Bottom of the lowest band, from local energies, in an orthorhombic lattice with space group Pccn

A particle in the infinite continuum has H = −∇² + V, where

V = C₁ + 0.8 C₂ + 0.8 C₃
C₁ = sin x sin y
C₂ = cos x cos y cos z
C₃ = cos x sin 2y sin z

The coordinates are the phases bᵢ·r of the cell's reciprocal basis, so ∇² = ∂x² + 0.75∂y² + 1.25∂z², with energies in units of ħ²b₁²/2m. Reciprocal vectors G = (h, j, l) have integer entries, and |G|² = h² + 0.75j² + 1.25l². Bound the least energy E₀, which is measured from V's mean.

Bounds are rounded outwards (lower ones down, upper ones up). Percentages come from the printed numbers.

Term by term V ≥ −(1×1 + 0.8×1 + 0.8×1) = −2.6, and subdividing the cell proves V ≥ v = −1.22. To improve on E₀ ≥ −1.22, write H = (∇ + ∇S)†·(∇ + ∇S) + ε, with S real and periodic. Here ε = V + ∇²S − |∇S|² is the local energy of exp(−S). The first term is nonnegative and annihilates exp(−S), so min ε ≤ E₀ ≤ max ε (Barta).

Build S from C₁, C₂ and C₃. Each symmetrized wave C below has −∇²C = tC, so its coefficient in ∇Cᵢ·∇Cⱼ is that in CᵢCⱼ times (tᵢ + tⱼ − t)/2.

wave | t | size at most
C₁ | 1.75 | 1
C₂ | 3 | 1
C₃ | 5.25 | 1
C₄ = cos 2y | 3 | 1
C₅ = cos 2x | 4 | 1
C₆ = cos 2z | 5 | 1
C₇ = sin y sin 2z | 5.75 | 1
C₈ = sin 2x cos y sin z | 6 | 1
C₉ = cos 2x cos 2y | 7 | 1
C₁₀ = cos 2y cos 2z | 8 | 1
C₁₁ = sin 2x sin 2y cos z | 8.25 | 1
C₁₂ = cos 2x cos 2z | 9 | 1
C₁₃ = cos 2x sin y sin 2z | 9.75 | 1
C₁₄ = sin 3y sin 2z | 11.75 | 1
C₁₅ = sin 2x cos 3y sin z | 12 | 1
C₁₆ = cos 2x cos 2y cos 2z | 12 | 1
C₁₇ = cos 4y | 12 | 1
C₁₈ = cos 2x sin 3y sin 2z | 15.75 | 1
C₁₉ = cos 2x cos 4y | 16 | 1
C₂₀ = cos 4y cos 2z | 17 | 1
C₂₁ = cos 2x cos 4y cos 2z | 21 | 1

C₁² = 1/4 − (1/4) C₄ − (1/4) C₅ + (1/4) C₉, so |∇C₁|² = 7/16 − (1/16) C₄ + (1/16) C₅ − (7/16) C₉
C₁C₂ = (1/4) C₁₁, so ∇C₁·∇C₂ = −(7/16) C₁₁
C₁C₃ = (1/4) C₈ − (1/4) C₁₅, so ∇C₁·∇C₃ = (1/8) C₈ + (5/8) C₁₅
C₂² = 1/8 + (1/8) C₄ + (1/8) C₅ + (1/8) C₆ + (1/8) C₉ + (1/8) C₁₀ + (1/8) C₁₂ + (1/8) C₁₆, so |∇C₂|² = 3/8 + (3/16) C₄ + (1/8) C₅ + (1/16) C₆ − (1/16) C₉ − (1/8) C₁₀ − (3/16) C₁₂ − (3/8) C₁₆
C₂C₃ = (1/8) C₇ + (1/8) C₁₃ + (1/8) C₁₄ + (1/8) C₁₈, so ∇C₂·∇C₃ = (5/32) C₇ − (3/32) C₁₃ − (7/32) C₁₄ − (15/32) C₁₈
C₃² = 1/8 + (1/8) C₅ − (1/8) C₆ − (1/8) C₁₂ − (1/8) C₁₇ − (1/8) C₁₉ + (1/8) C₂₀ + (1/8) C₂₁, so |∇C₃|² = 21/32 + (13/32) C₅ − (11/32) C₆ − (3/32) C₁₂ + (3/32) C₁₇ + (11/32) C₁₉ − (13/32) C₂₀ − (21/32) C₂₁

For S = s₁C₁ + s₂C₂ + s₃C₃, ε has mean −0.4375 s₁² − 0.375 s₂² − 0.65625 s₃², and its terms include C₁ times 1 − 1.75 s₁, C₂ times 0.8 − 3 s₂ and C₃ times 0.8 − 5.25 s₃.

The coefficients 4/7, 4/15 and 16/105 would make ∇²S cancel V. Tuned for a term-by-term estimate, S = 0.57 C₁ + 0.26 C₂ + 0.15 C₃ gives
ε = −0.182259375 + 0.0025 C₁ + 0.02 C₂ + 0.0125 C₃ + 0.00763125 C₄ − 0.037896875 C₅ + 0.003509375 C₆ − 0.0121875 C₇ − 0.021375 C₈ + 0.14636875 C₉ + 0.00845 C₁₀ + 0.129675 C₁₁ + 0.014784375 C₁₂ + 0.0073125 C₁₃ + 0.0170625 C₁₄ − 0.106875 C₁₅ + 0.02535 C₁₆ − 0.002109375 C₁₇ + 0.0365625 C₁₈ − 0.007734375 C₁₉ + 0.009140625 C₂₀ + 0.014765625 C₂₁.
The waves add up to at most 0.6438 in size, so E₀ ≥ −0.827.

Tuned for the true minimum, S = 0.43 C₁ + 0.18 C₂ + 0.14 C₃ gives
ε = −0.10590625 + 0.2475 C₁ + 0.26 C₂ + 0.065 C₃ + 0.00548125 C₄ − 0.02356875 C₅ + 0.0047125 C₆ − 0.007875 C₇ − 0.01505 C₈ + 0.08291875 C₉ + 0.00405 C₁₀ + 0.067725 C₁₁ + 0.0079125 C₁₂ + 0.004725 C₁₃ + 0.011025 C₁₄ − 0.07525 C₁₅ + 0.01215 C₁₆ − 0.0018375 C₁₇ + 0.023625 C₁₈ − 0.0067375 C₁₉ + 0.0079625 C₂₀ + 0.0128625 C₂₁.
Subdivision proves −0.326 ≤ ε ≤ 0.27 everywhere.

Since min ε is concave in S, it can be maximized numerically, and then proved by subdivision. The listed waves join S in order of their terms' sizes in the last ε above. The shortfall is measured from the upper end of −0.17480 ≤ E₀ ≤ −0.17479, which Ritz's method and a Schur complement give in 477 fully symmetric functions (the ground state is positive, so it has that symmetry).

waves in S | rounded coefficients of C₁, C₂, C₃ | E₀ ≥ | relative shortfall | time
C₁, C₂ and C₃ | 0.43, 0.18, 0.14 | −0.326 | 87% | 0.3 s
+ C₉, C₁₅ | 0.48, 0.22, 0.14 | −0.262 | 50% | 0.6 s
+ C₅, C₁₁, C₁₈ | 0.52, 0.23, 0.15 | −0.235 | 34% | 2.1 s
+ C₈, C₁₄, C₁₆, C₂₀, C₂₁ | 0.53, 0.25, 0.15 | −0.214 | 22% | 6.8 s
+ C₄, C₆, C₇, C₁₀, C₁₂, C₁₃, C₁₇, C₁₉ | 0.53, 0.25, 0.15 | −0.195 | 12% | 0.7 s
+ 21 more from the previous row's ε | 0.55, 0.26, 0.15 | −0.1788 | 2.3% | 1.6 s

Add one wave to C₁, C₂ and C₃ and optimize again, for six of the 18 others. C₅ with a rounded coefficient of −0.0078 gives E₀ ≥ −0.303 (removing 15% of the shortfall), C₉ with 0.0090 gives −0.287 (26%) and C₁₈ with 0.0032 gives −0.303 (15%). C₈, C₁₁ and C₁₅ each remove little or nothing.

Second-order perturbation theory gives −1²×(1/4)/1.75 − 0.8²×(1/8)/3 − 0.8²×(1/8)/5.25 ≈ −0.1848, which is provably too low, by about 5.7% of |E₀|.